Moment hierarchy for the spin-1/2 anisotropic XY model on the rhombus-decorated face-centred cubic lattice, η = 0.5

Spins 1/2 with Pauli matrices X, Y, Z sit on the infinite face-centred cubic lattice with every bond replaced by two paths of two bonds. Its 3D cell has 13 sites (A, B1 to B12), and B1(0,−1,−1) is B1 shifted by (0,−1,−1) cells. Each cell's 24 bonds are equivalent, with J = 1: A–B1, A–B1(0,−1,−1), A–B2, A–B2(0,1,1), A–B3, A–B3(−1,0,−1), A–B4, A–B4(1,−1,0), A–B5, A–B5(0,0,1), A–B6, A–B6(−1,1,0), A–B7, A–B7(1,0,0), A–B8, A–B8(0,1,0), A–B9, A–B9(0,1,0), A–B10, A–B10(0,0,−1), A–B11, A–B11(1,0,1), A–B12, A–B12(−1,0,0).
H = Σ J (XᵢXⱼ + η YᵢYⱼ) counts each bond once, with η = 0.5. Bound the ground-state energy per site, e.

Bounds and proved ranges are rounded outwards (lower ends down, upper ends up). Gaps and percentages come from the printed numbers.

Let x be the mean of ⟨XX⟩ over the bonds and y that of ⟨YY⟩ over the bonds. Then e = (24/13)x + (12/13)y. Squares give a first bound. Products are symmetrized, so that anticommuting strings cancel, and a string outside H is bounded by ±1.
Call A site 0 and B1, B2, B3, B4, B5, B6, B7, B8, B9, B10, B11, B12, B5(0,0,1), B7(1,0,0), B8(0,1,0), B9(0,1,0), B10(0,0,−1), B12(−1,0,0), B1(0,−1,−1), B2(0,1,1), B3(−1,0,−1), B4(1,−1,0), B6(−1,1,0), B11(1,0,1) sites 1 to 24, with T₁ = X₀X₁+X₀X₂+X₀X₃+X₀X₄+X₀X₅+X₀X₆+X₀X₇+X₀X₈+X₀X₉+X₀X₁₀+X₀X₁₁+X₀X₁₂+X₀X₁₃+X₀X₁₄+X₀X₁₅+X₀X₁₆+X₀X₁₇+X₀X₁₈+X₀X₁₉+X₀X₂₀+X₀X₂₁+X₀X₂₂+X₀X₂₃+X₀X₂₄ and T₂ = Y₀Y₁+Y₀Y₂+Y₀Y₃+Y₀Y₄+Y₀Y₅+Y₀Y₆+Y₀Y₇+Y₀Y₈+Y₀Y₉+Y₀Y₁₀+Y₀Y₁₁+Y₀Y₁₂+Y₀Y₁₃+Y₀Y₁₄+Y₀Y₁₅+Y₀Y₁₆+Y₀Y₁₇+Y₀Y₁₈+Y₀Y₁₉+Y₀Y₂₀+Y₀Y₂₁+Y₀Y₂₂+Y₀Y₂₃+Y₀Y₂₄. For V = 27.3 + T₁ + 0.5 T₂,
  0 ≤ V² = 745.29 + 54.6 T₁ + 27.3 T₂ + T₁² + T₁T₂ + 0.25 T₂².
On average T₁ = 24x, T₂ = 24y, T₁² ≤ 576, T₁T₂ ≤ 24 and T₂² ≤ 576, so 1310.4 x + 655.2 y ≥ −1489.29.
Multiplying by 0.001409 gives e ≥ −2.09841 + R, with the remainder R = −0.0002 x − 0.0001 y (rounded away from zero). Since x ≤ 1 and y ≤ 1, R ≥ −0.0003. So e ≥ −2.0988.

Any state bounds e from above. These repeat a unit along the given cell vectors, perhaps with commuting or disjoint gates on top, so that interval arithmetic can evaluate them on the infinite lattice.
optimized unit | repeated by | e ≤
13 unentangled spins | (1,0,0) (0,1,0) (0,0,1) | −1.8461
13 spins with 24 commuting gates exp(−iθSᶻSᶻ), one a bond, in local axes | (1,0,0) (0,1,0) (0,0,1) | −1.8557
one 13-site cluster | (1,0,0) (0,1,0) (0,0,1) | −1.8510
one 13-site cluster joined by one 4-site gate | (1,0,0) (0,1,0) (0,0,1) | −1.8522

The matrix ⟨P†Q⟩ over any list of operators is positive semidefinite in every state. A ground state averaged over symmetries keeps its energy, so entries can be equated under translations and 96 point operations, and many vanish or coincide by spin symmetries and time reversal. Optimizing over the remaining entries, or moments, is a semidefinite program, whose dual certificate is verified in interval arithmetic. Lists are centred on A and B1, with 1 included, and reach is the sum of an operator's sites' distances from the centre, in bonds. For example, with A, B1, B2, B3 as sites 0 to 3, the matrix's real part includes
P \ Q | X₀ | X₁ | X₂ | iZ₀Y₂ | iZ₀Y₃
X₀ | 1 | x | x | y | y
X₁ | x | 1 | ⟨X₁X₂⟩ | 0 | 0
X₂ | x | ⟨X₁X₂⟩ | 1 | −⟨Z₀Z₂⟩ | 0
iZ₀Y₂ | y | 0 | −⟨Z₀Z₂⟩ | 1 | ⟨Y₂Y₃⟩
iZ₀Y₃ | y | 0 | 0 | ⟨Y₂Y₃⟩ | 1

rung | operators added (how many at each centre) | moments | e ≥ | relative gap to −1.8557 | uncertified x, y | seconds
1 | X, Y, Z to reach 1 (75+9); H's own bond strings to reach 1 (48+4) | 33 | −2.0641 | 11% | −0.89, −0.45 | <0.1
2 | X, Y, Z to reach 2 (111+144); H's own bond strings to reach 3 (96+96) | 363 | −2.0641 | 11% | −0.89, −0.45 | 0.3
3 | other Pauli strings on bonds to reach 3 (336+336) | 1218 | −1.8567 | 0.054% | −0.99, −0.02 | 3
4 | X, Y, Z to reach 3 (759+198) | 1500 | −1.8566 | 0.048% | −0.99, −0.02 | 9

Starting from rung 3's −1.8567, each group of operators is either dropped or extended by one shell:
operators | e ≥ if dropped | next reach (how many) | moments | e ≥ if extended
X, Y, Z | −1.8570 | 3 (759+198) | 1500 | −1.8566
H's own bond strings | −1.8567 | not run | – | –
other Pauli strings on bonds | −2.0641 | not run | – | –

Rung 4 raises the −2.0988 worked out above to −1.8566, with a separate certificate that isn't printed. So −1.8566 ≤ e ≤ −1.8557. Minimizing and maximizing a mean under rung 3 and e ≤ −1.8557 bounds it too.
symmetry-averaged mean | rung 4, uncertified | best trial state | proved range
x | −0.994 | −0.995 | −0.997 to −0.988
y | −0.024 | −0.021 | −0.033 to −0.016
XX on A–A(1,0,0) (2 steps) | 0.988 | not run | 0.978 to 0.995
XX on A–B1(0,−1,0) (3 steps) | −0.993 | not run | −0.997 to −0.987
XX on A–B1(1,0,0) (3 steps) | −0.993 | not run | −0.997 to −0.986

At other values of η, rung 3 and a state with commuting gates, its repeating unit and angles chosen afresh for each row, give these bounds, beside the rung's uncertified means:
η | e ≥ | e ≤ | relative gap | x | y | XX on A–A(1,0,0)
−0.1 | −1.8466 | −1.8465 | 0.0054% | −1.00 | 0.004 | 1.00
0.1 | −1.8466 | −1.8465 | 0.0054% | −1.00 | −0.004 | 1.00
0.3 | −1.8498 | −1.8496 | 0.011% | −1.00 | −0.01 | 1.00
0.7 | −1.8685 | −1.8650 | 0.19% | −0.98 | −0.04 | 0.97
0.9 | −1.8897 | −1.8775 | 0.65% | −0.95 | −0.08 | 0.92
1.3 | −2.4365 | −2.4297 | 0.28% | −0.05 | −0.98 | 0.01